Two-sided Dirac bounds for a muon bound to a hollow Er nucleus

In the continuum in three dimensions (ħ = c = 1, unit mass), the radial Dirac equations are G′ + κG/r = (1 + E − V)F and F′ − κF/r = (1 − E + V)G, with V = −0.496/2.7 for r < 2.7 and −0.496/r beyond. This models a fixed nucleus with Z = 68, with rounded parameters and no other forces, and mc² is taken as 105.7 MeV. Bound the lowest level above −1 for κ = −1 (1s1/2), κ = −2 (2p3/2) and κ = 1 (2p1/2). Errors are relative to the binding energy 1 − E.

Bounds are rounded outwards (lower ones down, upper ones up). Errors come from the printed numbers.

Eliminating F shows that Q = ∫[(G′ + κG/r)²/(1 + E − V) + (1 − E + V)G²] dr vanishes on an eigenfunction. Its denominator is positive for E > −1, as V ≤ 0. Completing the square with any guess y(r) for −F/G gives Q ≥ ∫(1 + y²)(L − E)G² dr, where L = V + (1 − y² + y′ − 2κy/r)/(1 + y²). So E ≥ inf L. Since Q falls as E rises, any G with Q < 0 at a trial energy under 1 puts a level below it (Talman's minimax). Averages are taken in G². From a simple start, and with coefficients from convex optimization, each step adds the term that does best and can be rounded and proved in interval arithmetic, with near ties going to the shorter formula. A few of the others, picked by rank, are compared with it, using unrounded and uncertified optima. The tables give L at a few radii, the lower bound's error, and the time to round and prove it. Errors are measured from the middle of a validated node count's interval.

Take κ = −1 (1s1/2). As V ≥ −0.496/r, E ≥ √(1 − 0.496²) ≥ 0.8683 (71%).
1. With y = 0.2, L = V + (0.96 + 0.4/r)/1.04 ≥ 0.8818, tightest at r ≈ 2.7.
2. Adding r e^(−r) removes 83% of the error. That gain would be 79% as large with r/(25 + r²) and 26% with r/√(100 + r²). With y = 0.186 − 0.36r e^(−r), y′ + 2y/r = 0.372/r + 0.36(r − 3)e^(−r) and L ≥ 0.916, tightest at r ≈ 0.91, 2.7 and 6.6.
A node count gives 0.922865 < E < 0.922866.
step | L(0.9) | L(2.4) | L(4.4) | L(7.2) | L(10) | error | time
1 | 1.1667 | 0.8996 | 0.8978 | 0.9076 | 0.9119 | 53% | 10 ms
2 | 0.9161 | 0.9273 | 0.9216 | 0.9166 | 0.9197 | 8.9% | 0.1 s
G = r e^(−0.28r) has ⟨V⟩ ≈ −0.112584 and ⟨0.28²/(1.9259 − V)⟩ ≈ 0.038482, whose sum is below −0.0741, so E ≤ 0.9259 (3.9%). G = r e^(−0.449√(r² + 25)) has ⟨V⟩ ≈ −0.1198970 and ⟨(0.449r/√(25 + r²))²/(1.92305 − V)⟩ ≈ 0.0429380, whose sum is below −0.07695, so E ≤ 0.92305 (0.24%). The Schrödinger equation gives about 0.923357, rest mass included, which these bounds exclude even without the node count.

Take κ = −2 (2p3/2). As V ≥ −0.496/r, E ≥ √(1 − (0.496/2)²) ≥ 0.96876 (2.1%).
1. With y = 0.126, L = V + (0.984124 + 0.504/r)/1.015876 ≥ 0.96874, tightest at r = ∞.
A node count gives 0.9694171 < E < 0.9694172.
step | L(3) | L(5.7) | L(9.5) | L(15) | L(20) | error | time
1 | 0.96879 | 0.96877 | 0.96876 | 0.96875 | 0.96875 | 2.2% | 10 ms
G = r² e^(−0.24r) has ⟨V⟩ ≈ −0.05891376 and ⟨0.24²/(1.96949 − V)⟩ ≈ 0.02840303, whose sum is below −0.03051, so E ≤ 0.96949 (0.24%). G = r² e^(−0.253√(r² + 4)) has ⟨V⟩ ≈ −0.06010655 and ⟨(0.253r/√(4 + r²))²/(1.96943 − V)⟩ ≈ 0.02953579, whose sum is below −0.03057, so E ≤ 0.96943 (0.042%).

Take κ = 1 (2p1/2).
1. With y = −1.38/r + 0.121, y′ − 2y/r = 4.14/r² − 0.242/r and L ≥ 0.9669, tightest at r ≈ 9.2.
2. Adding r e^(−2r) removes 32% of the error. That gain would be 83% as large with r/(25 + r²). With y = −1.394/r + 0.12 − 0.55r e^(−2r), y′ − 2y/r = 4.182/r² − 0.24/r + 0.55(1 + 2r)e^(−2r) and L ≥ 0.96736, tightest at r ≈ 8.2.
3. Adding r/(1 + r²) removes 49% of the error. That gain would be 95% as large with 1/(0.5 + r). With y = −0.9/r + 0.1253 − 1.7r e^(−2r) − 0.5509r/(1 + r²), y′ − 2y/r = 2.7/r² − 0.2506/r + 1.7(1 + 2r)e^(−2r) + 0.5509(1 + 3r²)/(1 + r²)² and L ≥ 0.96783, tightest at r ≈ 2.7, 5.3 and 12.
A node count gives 0.9683286 < E < 0.9683287.
step | L(2) | L(5.3) | L(9) | L(14) | L(20) | error | time
1 | 1.0176 | 0.9681 | 0.9670 | 0.9674 | 0.9681 | 4.5% | 90 ms
2 | 1.00994 | 0.96796 | 0.96739 | 0.96793 | 0.96861 | 3.1% | 0.1 s
3 | 1.00196 | 0.96785 | 0.96787 | 0.96785 | 0.96797 | 1.6% | 0.2 s
G = r² e^(−0.25r) has ⟨V⟩ ≈ −0.06128107 and ⟨(3/r − 0.25)²/(1.968421 − V)⟩ ≈ 0.02970112, whose sum is below −0.031579, so E ≤ 0.968421 (0.29%). G = r² e^(−0.263√(r² + 4)) has ⟨V⟩ ≈ −0.06227245 and ⟨(3/r − 0.263r/√(4 + r²))²/(1.968356 − V)⟩ ≈ 0.03062832, whose sum is below −0.031644, so E ≤ 0.968356 (0.086%).

Without the node counts, the best bounds above put E(−2) − E(−1) between 4.83 and 5.65 MeV, and E(1) − E(−2) between −0.17 and −0.04 MeV, which fixes the sign of this spin–orbit splitting.